Temple's bound by hand for the lowest Pᵉ level of (K⁻, μ⁻, ⁷Li)

Particle 1 is a kaon of mass 4.672, 2 is a muon of mass 1, and 3 is a ⁷Li nucleus of mass 61.84, idealized as nonrelativistic point charges in continuous space. With ħ, e and the muon's mass set to 1,
H = p₁²/9.344 + p₂²/2 + p₃²/123.68 − 3/r₁ − 3/r₂ + 1/r₁₂,
where r₁ and r₂ are measured from particle 3 and p₃ = −p₁ − p₂.
The Pᵉ sector has L = 1 and even parity. It has no s orbitals, so its continuum starts at E∞ = −4.88680298…, the 2p energy of (K⁻, ⁷Li), whose reduced mass is about 4.344. Enclose its lowest level E₁ with a single exponential, relative to the binding energy B = E∞ − E₁.

Bounds are rounded outwards (lower ones down, upper ones up). Gaps and the final percentages come from the printed numbers.

Removing the recoil. Particle 3's kinetic energy and a share of particle 1's attraction form a hydrogenic problem, with no s wave in this sector, so p₃²/123.68 − 0.211/r₁ ≥ −61.84 × 0.211²/8. That leaves an atom with a fixed centre:
H ≥ H′ = p₁²/9.344 + p₂²/2 − 2.789/r₁ − 3/r₂ + 1/r₁₂ − 0.344147…

The next level. Removing the positive term 1/r₁₂ lowers the first levels to −6.0118… (2p2p), −5.3868… (2p3p), −5.1680… (2p4p) and −5.0668… (2p5p). On 2p2p, 2p3p and 2p4p, r₁₂ has the matrix D ≈ [1.718, −0.5776, −0.2399; −0.5776, 4.190, −1.247; −0.2399, −1.247, 7.680], and by Cauchy–Schwarz 1/r₁₂ is at least the operator that is D⁻¹ on them and 0 elsewhere (Bazley's projection). Adding D⁻¹ to their energies gives [−5.3927, 0.0957, 0.0349; 0.0957, −5.1212, 0.0461; 0.0349, 0.0461, −5.0292], with eigenvalues −5.4240, −5.1223 and −4.9968. 2p5p and the higher states stay put, so, rounding down, E₂ ≥ −5.123. With no level in between, (H − E₁)(H + 5.123) ≥ 0, which is Temple's E₁ ≥ ⟨H⟩ − σ²/(−5.123 − ⟨H⟩) for a state with ⟨H⟩ < −5.123 and variance σ².

An uncorrelated function. Take φ = A exp(−6.52r₁ − r₂), with wⱼ = xⱼ + iyⱼ, A = w₁z₂ − z₁w₂ and θᵢ the angle at particle i:
Hφ/φ ≈ −5.401284 + 0.00196264/r₁ − 748/(773r₂) + 1/r₁₂ − 0.105433 cos θ₃.
Here ⟨1/r₁⟩ = 3.26, ⟨1/r₂⟩ = 0.5, ⟨1/r₁₂⟩ ≈ 0.489255 and ⟨cos θ₃⟩ = 0, so ⟨H⟩ ≈ −5.401284 + 0.006398 − 0.483829 + 0.489255 = −5.38946, which rounds up to −5.3894. Also ⟨1/r₁₂²⟩ ≈ 0.314195, ⟨1/r₁²⟩ = 26569/1875, ⟨1/(r₁r₁₂)⟩ ≈ 1.60618, ⟨1/r₂²⟩ = 1/3, ⟨1/(r₂r₁₂)⟩ ≈ 0.317727, ⟨cos² θ₃⟩ = 0.2 and ⟨cos θ₃/r₁₂⟩ ≈ 0.0224233. The covariances of 1/r₁, 1/r₂, 1/r₁₂ and cos θ₃ are
[3.5425, 0, 0.011209, 0; 0, 0.083333, 0.073100, 0; 0.011209, 0.073100, 0.074825, 0.022423; 0, 0, 0.022423, 0.20000].
Weighted by the coefficients in Hφ/φ, the diagonal gives 0.000014 + 0.078030 + 0.074825 + 0.002223 and the cross terms −0.146156, so σ² ≈ 0.00894. Subtracting 0.00894/0.2664 gives −5.4230 ≤ E₁ ≤ −5.3894.

A correlated function. Take φ = A exp(−6.52r₁ − 1.1r₂ + 0.05r₁₂):
Hφ/φ ≈ −5.509500 + 0.0019626/r₁ − 0.76442/r₂ + 0.87860/r₁₂ + 0.069777 cos θ₁ + 0.055 cos θ₂ − 0.11598 cos θ₃.
Here ⟨1/r₁⟩ ≈ 3.2559, ⟨1/r₂⟩ ≈ 0.52559, ⟨1/r₁₂⟩ ≈ 0.51205, ⟨cos θ₁⟩ ≈ 0.16474, ⟨cos θ₂⟩ ≈ 0.97646 and ⟨cos θ₃⟩ ≈ −0.0074882, so ⟨H⟩ ≈ −5.509500 + 0.006390 − 0.401772 + 0.449887 + 0.011495 + 0.053705 + 0.000868 = −5.388927, which rounds up to −5.38892. The covariances of 1/r₁, 1/r₂, 1/r₁₂, cos θ₁, cos θ₂ and cos θ₃ are
[3.5371, −6.1132e-4, 0.013449, −0.10438, 0.024453, 0.0047445; −6.1132e-4, 0.092388, 0.079716, 0.024453, −0.0092053, 7.0593e-5; 0.013449, 0.079716, 0.081282, −0.0014072, −0.0083411, 0.024453; −0.10438, 0.024453, −0.0014072, 0.19549, −0.0025586, −0.18978; 0.024453, −0.0092053, −0.0083411, −0.0025586, 0.0023547, −0.0028237; 0.0047445, 7.0593e-5, 0.024453, −0.18978, −0.0028237, 0.19979].
Weighted by the coefficients in Hφ/φ, the diagonal gives 0.00001 + 0.05399 + 0.06274 + 0.00095 + 0.000007 + 0.00269 and the cross terms −0.11175, so σ² ≈ 0.00864. Subtracting 0.00864/0.26592 gives −5.4215 ≤ E₁ ≤ −5.38892.

For scale, a separate calculation with 111 Hylleraas terms gives −5.3905266 ≤ E₁ ≤ −5.3905253, whose upper end gives B ≈ 0.504. These are several choices of exp(−αr₁ − βr₂ + γr₁₂), some tuned on a coarse grid:
choice | α, β, γ | E₁ ≤ | σ² | E₁ ≥ | gap/B
hydrogenic | 6.5157…, 1.4761…, 0 | −5.2878 | 0.1396 | −6.135 | 1.7
tuned for ⟨H⟩ at γ = 0 | 6.52, 1, 0 | −5.3894 | 0.00894 | −5.4230 | 0.067
tuned for Temple at γ = 0 | 6.52, 1, 0 | −5.3894 | 0.00894 | −5.4230 | 0.067
tuned for ⟨H⟩ | 6.52, 1, 0 | −5.3894 | 0.00894 | −5.4230 | 0.067
tuned for Temple | 6.52, 1.1, 0.05 | −5.38892 | 0.00864 | −5.4215 | 0.065
exact cusps | 6.5157…, 1.4761…, 0.4118… | −5.3672 | 0.10034 | −5.779 | 0.82

One more term, ψ = (1 + t f) A exp(−6.52r₁ − 1.1r₂ + 0.05r₁₂), with t chosen for the lower bound:
f | t | E₁ ≤ | σ² | E₁ ≥ | gap/B
r₁₂² | −0.0065 | −5.38737 | 0.00826 | −5.4187 | 0.062
r₁r₂ cos θ₃ | 0.024 | −5.3893 | 0.006633 | −5.4143 | 0.050
r₂² | 0.036 | −5.38359 | 0.00844 | −5.4160 | 0.064
The table leaves out f = r₁₂, (r₁ − r₂)², r₁r₂, r₁, r₂ and (r₁₂ − r₂), each of which removes under 3% of the lower bound's error. For f = r₁r₂ cos θ₃, in Lehmann's form, E₁ ≥ −5.123 + ‖(H + 5.123)ψ‖²/⟨ψ|H + 5.123|ψ⟩ ≈ −5.123 − (0.07936 − 0.1532t + 3.224t²)/(0.2659 + 0.03269t − 0.8057t²), which at t = 0.024 is at least −5.4143.

Measured from −5.3905253, that function's upper bound is 0.24% of B higher and its lower bound 4.7% lower, against 120% without repulsion. Bazley's small matrix itself gives E₁ ≥ −5.425, which is 6.8% lower.